Three different atoms in a one-dimensional trap

Atoms A, B and C of masses 6, 1 and 4 move on a continuous line, each in a harmonic trap with ħ = ω = 1. Pairs repel by gδ(x − x′), with g(AB) = 1, g(AC) = 2 and g(BC) = 3. E is the lowest level of odd parity of the internal motion, without the centre of mass's ½.

Bounds are rounded outwards (lower ones down, upper ones up). Gaps come from the printed numbers.

In mass-scaled coordinates this is a plane oscillator, where a pair of reduced mass μ makes a δ line of strength γ = g√μ: 1√(6/7) = 0.92582 for AB, 2√(12/5) = 3.0984 for AC and 3√(4/5) = 2.6833 for BC. Each ordering fills a wedge of angle φ, with cos²φ = (6/7) × (12/5)/6² = 2/35 (76.17°) for BAC, cos²φ = (6/7) × (4/5)/1² = 24/35 (34.10°) for ABC and cos²φ = (12/5) × (4/5)/4² = 3/25 (69.73°) for ACB. Free levels are 2, 2, 4, 4, 4, 4, 6, 6, …, and hard cores on all three pairs give 1 + 180°/76.17° in BAC, so 2 ≤ E ≤ 3.364.

In the free states with (1, 0) and (0, 1) quanta along and across AB, √π V = 0.92582 × [[1, 0], [0, 0]] + 3.0984 × [[2/35, 0.2321], [0.2321, 33/35]] + 2.6833 × [[24/35, −0.4642], [−0.4642, 11/35]] ≈ [[2.943, −0.526], [−0.526, 3.765]], with eigenvalues 2.686 and 4.022, so first order estimates 2 + 2.686/√π = 3.515, beyond even the hard-core value.

Weinstein weakens each line by letting it act on only n Hermite modes. With G their free resolvent, each negative eigenvalue of 1/γ + G(ε) is a level lifted above ε. Take ε = 2.73 and the mode x exp(−x²/2), which leaves 1.23 for the motion across. On one line G = Γ(−0.365)/2Γ(0.135) = −0.2787. Between lines whose directions differ by θ, √π G = Σⱼ C(2j, j) 4⁻ʲ cos²ʲ⁻¹θ (cos²θ − 2j sin²θ)/(2j + 2 − ε):
AB and AC, θ = 76.17°: √(2/35) × [−1/0.73 − (32/35)/1.27 − (39/490)/3.27 − (1/175)/5.27 − 0.000382/7.27 + …], so the whole series gives G = −0.2853
AB and BC, θ = 34.10°: √(24/35) × [−1/0.73 + (1/35)/1.27 − (36/245)/3.27 − (216/1225)/5.27 − 0.161/7.27 + …], so G = −0.6959
AC and BC, θ = 180° − 69.73°: −√(3/25) × [−1/0.73 − (41/50)/1.27 − (153/1000)/3.27 − 0.0232/5.27 − 0.00327/7.27 + …], so G = 0.4040.
On AB, AC and BC, 1/γ + G = [[1.0801 − 0.2787, −0.2853, −0.6959], [−0.2853, 0.3227 − 0.2787, 0.4040], [−0.6959, 0.4040, 0.3727 − 0.2787]], with eigenvalues −0.439, −0.0065 and 1.38. Of two free levels under 2.73, none can stay, so E ≥ 2.73. At 2.78, [[0.862, −0.277, −0.655], [−0.277, 0.104, 0.392], [−0.655, 0.392, 0.154]] lifts one of two, too few.

Rayleigh–Ritz with polynomials in each wedge's polar coordinates gives upper bounds. Gaps are relative to the shift from 2, about 0.739.
n | trial functions | lower | upper | gap | time
1 | 6 | 2.73 | 2.90 | 23% | 0.12 s
2 | 18 | 2.7387 | 2.7417 | 0.41% | 0.13 s
4 | 60 | 2.73930 | 2.73942 | 0.016% | 0.18 s
8 | 126 | 2.739389 | 2.739409 | 0.0027% | 0.27 s
16 | 270 | 2.7394044 | 2.7394079 | 0.00047% | 0.55 s
32 | 432 | 2.73940719 | 2.73940784 | 8.8×10⁻⁵% | 1.4 s
So 2.73940719 ≤ E ≤ 2.73940784. Eight modes give 2.414 without AB (whose trial ⟨V⟩ is 0.188), 2.082 without AC (whose trial ⟨V⟩ is 0.147) and 2.322 without BC (whose trial ⟨V⟩ is 0.017).

The same methods enclose the other low levels of this symmetry.
level | free | bounds (lower at n = 8) | all cores hard
second | 2 | [3.086414, 3.086453] | 1 + 180°/69.73° ≈ 3.581 in ACB
third | 4 | [4.412419, 4.412428] | 3 + 180°/76.17° ≈ 5.363 in BAC
fourth | 4 | [4.680353, 4.680411] | 3 + 180°/69.73° ≈ 5.581 in ACB
fifth | 4 | [5.01682, 5.01697] | 1 + 360°/76.17° ≈ 5.726 in BAC
sixth | 4 | [5.169088, 5.169091] | 1 + 360°/69.73° ≈ 6.163 in ACB

Scaling all couplings:
g(AB), g(AC), g(BC) | lower at n = 16 | upper
0.1, 0.2, 0.3 | 2.1377416 | 2.1377418
0.5, 1, 1.5 | 2.4996340 | 2.4996352
2, 4, 6 | 2.9684534 | 2.9684602
10, 20, 30 | 3.268026 | 3.268037